Order of two Bloch levels at Γ in a hexagonal lattice with plane group p3m1

A particle in the infinite continuum has H = −∇² + V, with

V = 0.3 C₁ + 0.2 C₂ + 0.05 C₃
C₁ = cos x + cos y + cos(x − y)
C₂ = sin x − sin y − sin(x − y)
C₃ = sin(3x − 2y) − sin(3x − y) + sin(2x − 3y) − sin(2x + y) − sin(x − 3y) + sin(x + 2y)

The coordinates are the phases bᵢ·r of the cell's reciprocal basis, so ∇² = ∂x² + ∂x∂y + ∂y², with energies in units of ħ²b₁²/2m. Reciprocal vectors G = (h, j) have integer entries, and |G|² = h² + hj + j².

At Bloch vector k = (0, 0), sector A is even under (x, y) → (−x + y, y) and (−y, −x). Sector B is odd under (−x + y, y) and (−y, −x). Bound their lowest levels, E_A and E_B, and Δ = E_B − E_A.

Bounds are rounded outwards (lower ones down, upper ones up). Percentages, and bounds on Δ for this V, come from the printed numbers.

Term by term V ≥ −(0.3×3 + 0.2×3 + 0.05×6) = −1.8, and subdividing the cell proves V ≥ v = −0.83.

Sector A has symmetrized waves of kinetic energy 0, 1, 1, …, of which nine are needed.

function | kinetic energy t | mean square
f₁ = 1 | 0 | 1
f₂ = cos x + cos y + cos(x − y) | 1 | 3/2
f₃ = sin x − sin y − sin(x − y) | 1 | 3/2
f₄ = cos(2x − y) + cos(x − 2y) + cos(x + y) | 3 | 3/2
f₅ = cos 2x + cos 2y + cos(2x − 2y) | 4 | 3/2
f₆ = sin 2x − sin 2y − sin(2x − 2y) | 4 | 3/2
f₇ = sin(3x − 2y) − sin(3x − y) + sin(2x − 3y) − sin(2x + y) − sin(x − 3y) + sin(x + 2y) | 7 | 3
f₈ = sin 3x − sin 3y − sin(3x − 3y) | 9 | 3/2
f₉ = sin(4x − 3y) − sin(4x − y) + sin(3x − 4y) − sin(3x + y) − sin(x − 4y) + sin(x + 3y) | 13 | 3

C₁f₁ = f₂
C₂f₁ = f₃
C₃f₁ = f₇
Vf₁ = 0.3 f₂ + 0.2 f₃ + 0.05 f₇
C₁f₂ = (3/2) f₁ + f₂ + f₄ + (1/2) f₅
C₂f₂ = −f₃ + (1/2) f₆
C₃f₂ = −f₆ − (1/2) f₇ − f₈ + (1/2) f₉
Vf₂ = 0.45 f₁ + 0.3 f₂ − 0.2 f₃ + 0.3 f₄ + 0.15 f₅ + 0.05 f₆ − 0.025 f₇ − 0.05 f₈ + 0.025 f₉

So f₁ has energy θ = 0, and squared couplings (after normalization) w₂ = 0.3²×(3/2) = 0.135, w₃ = 0.2²×(3/2) = 0.06 and w₇ = 0.05²×3 = 0.0075. Orthogonal to f₁ and f₂, H ≥ t + v ≥ 1 − 0.83 = 0.17. So E = −0.288 is a lower bound if the Schur complement of H − E on f₁ and f₂ is nonnegative. Each other function lowers that by at most the product of its couplings over t + v − E, which leaves [[a, b], [b, c]], with
a = 0.288 − 0.06/0.458 − 0.0075/6.458 ≥ 0.1558
c = 2.382 − 0.06/0.458 − 0.135/2.458 − 0.0375/3.458 − 0.001875/6.458 − 0.00375/8.458 − 0.001875/12.458 ≥ 2.1843
|b| = |0.45 + 0.06/0.458 + 0.00375/6.458| ≤ 0.5816
As a > 0 and ac ≥ b², E_A ≥ −0.288. From above, f₁ + u f₂ has energy (0.9 u + 1.95 u²)/(1 + 1.5 u²), and u = −0.21 gives E_A ≤ −0.096.

Sector B starts at t = 3, 7, 7, …, of which nine are needed.

function | t | mean square
g₁ = sin(2x − y) − sin(x − 2y) − sin(x + y) | 3 | 3/2
g₂ = cos(3x − 2y) − cos(3x − y) − cos(2x − 3y) + cos(2x + y) + cos(x − 3y) − cos(x + 2y) | 7 | 3
g₃ = sin(3x − 2y) + sin(3x − y) − sin(2x − 3y) − sin(2x + y) − sin(x − 3y) − sin(x + 2y) | 7 | 3
g₄ = sin(4x − 2y) − sin(2x − 4y) − sin(2x + 2y) | 12 | 3/2
g₅ = cos(4x − 3y) − cos(4x − y) − cos(3x − 4y) + cos(3x + y) + cos(x − 4y) − cos(x + 3y) | 13 | 3
g₆ = sin(4x − 3y) + sin(4x − y) − sin(3x − 4y) − sin(3x + y) − sin(x − 4y) − sin(x + 3y) | 13 | 3
g₇ = cos(5x − 3y) − cos(5x − 2y) − cos(3x − 5y) + cos(3x + 2y) + cos(2x − 5y) − cos(2x + 3y) | 19 | 3
g₈ = cos(5x − 4y) − cos(5x − y) − cos(4x − 5y) + cos(4x + y) + cos(x − 5y) − cos(x + 4y) | 21 | 3
g₉ = cos(6x − 4y) − cos(6x − 2y) − cos(4x − 6y) + cos(4x + 2y) + cos(2x − 6y) − cos(2x + 4y) | 28 | 3

C₁g₁ = (1/2) g₃
C₂g₁ = (1/2) g₂
C₃g₁ = (1/2) g₂ − (1/2) g₅ − (1/2) g₇
Vg₁ = 0.125 g₂ + 0.15 g₃ − 0.025 g₅ − 0.025 g₇
C₁g₃ = g₁ + (1/2) g₃ + g₄ + (1/2) g₆
C₂g₃ = −(1/2) g₂ + (1/2) g₅
C₃g₃ = −g₂ − g₈ − (1/2) g₉
Vg₃ = 0.3 g₁ − 0.15 g₂ + 0.15 g₃ + 0.3 g₄ + 0.1 g₅ + 0.15 g₆ − 0.05 g₈ − 0.025 g₉

Here θ = 3, and w₂ = 0.125²×2 = 0.03125, w₃ = 0.15²×2 = 0.045, w₅ = 0.025²×2 = 0.00125 and w₇ = 0.025²×2 = 0.00125. Keeping g₁ and g₃, with E = 2.9782 below 7 − 0.83:
a = 0.0218 − 0.03125/3.1918 − 0.00125/9.1918 − 0.00125/15.1918 ≥ 0.01179
c = 8.3436 − 0.045/3.1918 − 0.09/8.1918 − 0.065/9.1918 − 0.005/17.1918 − 0.00125/24.1918 ≥ 8.3111
|b| = |0.3 + 0.0375/3.1918 + 0.005/9.1918| ≤ 0.3123
As a > 0 and ac ≥ b², E_B ≥ 2.9782. From above, g₁ + u g₃ has energy (3 + 0.6 u + 14.3 u²)/(1 + 2 u²), and u = −0.036 gives E_B ≤ 2.9892.

So far 3.0742 ≤ Δ ≤ 3.2772, which already puts A lower. Now let P project on a sector's n functions of least kinetic energy, listed above or not. Ritz's upper bound ignores the rest. Schur's lower bound keeps the couplings to them, but lowers V to −0.83 among them. Aronszajn's lowers W = V + 0.83 ≥ 0 to WP(PWP)⁻¹PW, and also bounds the second level, which Temple's inequality needs.

sector | n | Ritz (upper) | Schur | Aronszajn | Temple | (upper − best lower)/splitting | time
A | 1 | 0.00 | −0.37 | −0.29 | −1.20 | 9.1% | 6 ms
A | 3 | −0.1907 | −0.2005 | −0.1993 | −0.2219 | 0.27% | 6 ms
A | 8 | −0.19795 | −0.19809 | −0.19808 | −0.19932 | 0.0041% | 3 ms
A | 19 | −0.19807465 | −0.19807468 | −0.19807468 | −0.19807519 | 9.4×10⁻⁷% | 10 ms
B | 1 | 3.000 | 2.975 | 2.976 | 2.975 | 0.76% | 5 ms
B | 3 | 2.98041 | 2.98002 | 2.98003 | 2.97937 | 0.012% | 3 ms
B | 8 | 2.9800593 | 2.9800580 | 2.9800580 | 2.9800532 | 4.1×10⁻⁵% | 3 ms

Hence 3.17813265 ≤ Δ ≤ 3.17813398, and A is lower. Among all the levels at this k (uncertified), E_A is band 1 and E_B is band 13.

First-order perturbation theory gives Δ = 3. Second order gives 0 − 0.195/1 − 0.0075/7 ≈ −0.19607 for A, which is provably too high, by about 0.063% of |Δ|. For B it gives 3 − 0.07625/4 − 0.00125/10 − 0.00125/16 ≈ 2.98073, which is provably too high, by about 0.021% of |Δ|.

By Hellmann–Feynman, ⟨C⟩ is a level's slope in that term's amplitude. Every term has mean 0 in f₁ and g₁. The means in the converged states are uncertified, and the last column is proved.

term | mean in state A | in state B | Δ without the term
C₁ | −0.66 | −0.07 | [3.05, 3.06]
C₂ | −0.91 | −0.07 | [3.08, 3.09]
C₃ | −0.01 | −0.08 | [3.18, 3.19]